Uncertainty principles compared for a three-term power-law potential in three dimensions

(a) A particle in three dimensions has H = −∇² + V with V = 9r⁴ + r²/2 + 14/r² (ħ²/2m = 1). E₀ is its lowest energy with angular momentum ℓ = 2. Find which inequalities for the kinetic energy T bound E₀, and how well.
(b) As in (a), with V = 9r⁴ + 2r² + 14/r².
(c) As in (a), with V = 9r⁴ + 9r² + 14/r².

Bounds are rounded outwards (lower ones down, upper ones up). Gaps and percentages come from the rounded numbers as printed.

(a) Writing ψ = r²Yf(r), with Y a spherical harmonic, makes f a radial function in 7 dimensions, with ∇²f = f″ + 6f′/r and weight r⁶.

The radial field r^q has divergence (q + 6)r^(q − 1), so Cauchy–Schwarz gives 4T⟨r^(2q)⟩ ≥ (q + 6)²⟨r^(q − 1)⟩². The power means ⟨r^k⟩^(1/k) grow with k.

Hardy, q = −1. T ≥ (25/4)⟨1/r²⟩, so H ≥ U = 9r⁴ + r²/2 + 81/(4r²), and
  r²(U − 89/3) = 9r⁶ + r⁴/2 − 89r²/3 + 81/4 = (r² − 1)²(9r² + 61/6) + (25/3)(r² − 11/10)² ≥ 0
gives E₀ ≥ 89/3 > 29.66.

Coulomb, q = 0. With s = 1/⟨1/r⟩, T ≥ 9/s², while ⟨r⁴⟩ ≥ s⁴, ⟨r²⟩ ≥ s² and ⟨1/r²⟩ ≥ 1/s². So ⟨H⟩ ≥ F = 9s⁴ + s²/2 + 23/s², and
  s²(F − 129/4) = 9s⁶ + s⁴/2 − 129s²/4 + 23 = (s² − 1)²(9s² + 7/16) + (289/16)(s² − 19/17)² ≥ 0
gives E₀ ≥ 129/4 = 32.25.

Heisenberg, q = 1. With s = √⟨r²⟩, T ≥ 49/(4s²), while ⟨r⁴⟩ ≥ s⁴, ⟨r²⟩ = s² and ⟨1/r²⟩ ≥ 1/s². So ⟨H⟩ ≥ F = 9s⁴ + s²/2 + 105/(4s²), and
  s²(F − 141/4) = 9s⁶ + s⁴/2 − 141s²/4 + 105/4 = 9s²(s² − 7/6)² + (43/2)(s² − 95/86)² + 5/344 ≥ 0
gives E₀ ≥ 141/4 = 35.25.

Upper bound. The mean energy of any trial state is at least E₀. Take f = φ = r^(10/3) e^(−3r²), so that f′/φ = 10/(3r) − 6r. Averaging over the normalized φ², ⟨rⁿ⁺²⟩/⟨rⁿ⟩ = (3n + 41)/36, so ⟨1/r²⟩ = 36/35, ⟨r²⟩ = 41/36 and ⟨r⁴⟩ = 1927/1296. Then
  kinetic = ⟨36r² − 40 + 100/(9r²)⟩ = 41 − 40 + 80/7 = 87/7
  potential = ⟨9r⁴ + r²/2 + 14/r²⟩ = 1927/144 + 41/72 + 72/5 = 20413/720
and E₀ ≤ 87/7 + 20413/720 = 205531/5040 < 40.78.

So 35.25 ≤ E₀ ≤ 40.78, a gap of 32% of the height above the bottom of the well (17.4). Numerically (uncertified) E₀ ≈ 40.715. On the same scale the lower bounds 29.66, 32.25 and 35.25 miss it by 64%, 49% and 31%, and the upper by 0.37%.

(b) Hardy, q = −1. T ≥ (25/4)⟨1/r²⟩, so H ≥ U = 9r⁴ + 2r² + 81/(4r²), and
  r²(U − 156/5) = 9r⁶ + 2r⁴ − 156r²/5 + 81/4 = (r² − 1)²(9r² + 99/5) + (1/5)(r² − 3/2)² ≥ 0
gives E₀ ≥ 156/5 = 31.2.

Coulomb, q = 0. With s = 1/⟨1/r⟩, T ≥ 9/s², while ⟨r⁴⟩ ≥ s⁴, ⟨r²⟩ ≥ s² and ⟨1/r²⟩ ≥ 1/s². So ⟨H⟩ ≥ F = 9s⁴ + 2s² + 23/s², and
  s²(F − 135/4) = 9s⁶ + 2s⁴ − 135s²/4 + 23 = 9s²(s² − 7/6)² + 23(s² − 1)² ≥ 0
gives E₀ ≥ 135/4 = 33.75.

Heisenberg, q = 1. With s = √⟨r²⟩, T ≥ 49/(4s²), while ⟨r⁴⟩ ≥ s⁴, ⟨r²⟩ = s² and ⟨1/r²⟩ ≥ 1/s². So ⟨H⟩ ≥ F = 9s⁴ + 2s² + 105/(4s²), and
  s²(F − 147/4) = 9s⁶ + 2s⁴ − 147s²/4 + 105/4 = (s² − 7/6)²(9s² + 9) + 14(s² − 1)² ≥ 0
gives E₀ ≥ 147/4 = 36.75.

Upper bound. Take f = φ = r³ e^(−3r²), so that f′/φ = 3/r − 6r. Averaging over the normalized φ², ⟨rⁿ⁺²⟩/⟨rⁿ⟩ = (n + 13)/12, so ⟨1/r²⟩ = 12/11, ⟨r²⟩ = 13/12 and ⟨r⁴⟩ = 65/48. Then
  kinetic = ⟨36r² − 36 + 9/r²⟩ = 39 − 36 + 108/11 = 141/11
  potential = ⟨9r⁴ + 2r² + 14/r²⟩ = 195/16 + 13/6 + 168/11 = 15643/528
and E₀ ≤ 141/11 + 15643/528 = 22411/528 < 42.45.

So 36.75 ≤ E₀ ≤ 42.45, a gap of 32% of the height above the bottom of the well (17.8). Numerically (uncertified) E₀ ≈ 42.390. On the same scale the lower bounds 31.20, 33.75 and 36.75 miss it by 63%, 49% and 32%, and the upper by 0.34%.

(c) Hardy, q = −1. T ≥ (25/4)⟨1/r²⟩, so H ≥ U = 9r⁴ + 9r² + 81/(4r²), and
  r²(U − 151/4) = 9r⁶ + 9r⁴ − 151r²/4 + 81/4 = (r² − 5/6)²(9r² + 8) + 16(r² − 23/24)² ≥ 0
gives E₀ ≥ 151/4 > 37.7.

Coulomb, q = 0. With s = 1/⟨1/r⟩, T ≥ 9/s², while ⟨r⁴⟩ ≥ s⁴, ⟨r²⟩ ≥ s² and ⟨1/r²⟩ ≥ 1/s². So ⟨H⟩ ≥ F = 9s⁴ + 9s² + 23/s², and
  s²(F − 204/5) = 9s⁶ + 9s⁴ − 204s²/5 + 23 = 9s²(s² − 1)² + 27(s² − 83/90)² + 11/300 ≥ 0
gives E₀ ≥ 204/5 = 40.8.

Heisenberg, q = 1. With s = √⟨r²⟩, T ≥ 49/(4s²), while ⟨r⁴⟩ ≥ s⁴, ⟨r²⟩ = s² and ⟨1/r²⟩ ≥ 1/s². So ⟨H⟩ ≥ F = 9s⁴ + 9s² + 105/(4s²), and
  s²(F − 221/5) = 9s⁶ + 9s⁴ − 221s²/5 + 105/4 = (s² − 1)²(9s² + 119/5) + (16/5)(s² − 7/8)² ≥ 0
gives E₀ ≥ 221/5 = 44.2.

Upper bound. Take f = φ = r^(5/2) e^(−3r²), so that f′/φ = 5/(2r) − 6r. Averaging over the normalized φ², ⟨rⁿ⁺²⟩/⟨rⁿ⟩ = (n + 12)/12, so ⟨1/r²⟩ = 6/5, ⟨r²⟩ = 1 and ⟨r⁴⟩ = 7/6. Then
  kinetic = ⟨36r² − 30 + 25/(4r²)⟩ = 36 − 30 + 15/2 = 27/2
  potential = ⟨9r⁴ + 9r² + 14/r²⟩ = 21/2 + 9 + 84/5 = 363/10
and E₀ ≤ 27/2 + 363/10 = 249/5 = 49.8.

So 44.2 ≤ E₀ ≤ 49.8, a gap of 29% of the height above the bottom of the well (19.3). Numerically (uncertified) E₀ ≈ 49.77. On the same scale the lower bounds 37.7, 40.8 and 44.2 miss it by 63%, 46% and 29%, and the upper by 0.16%.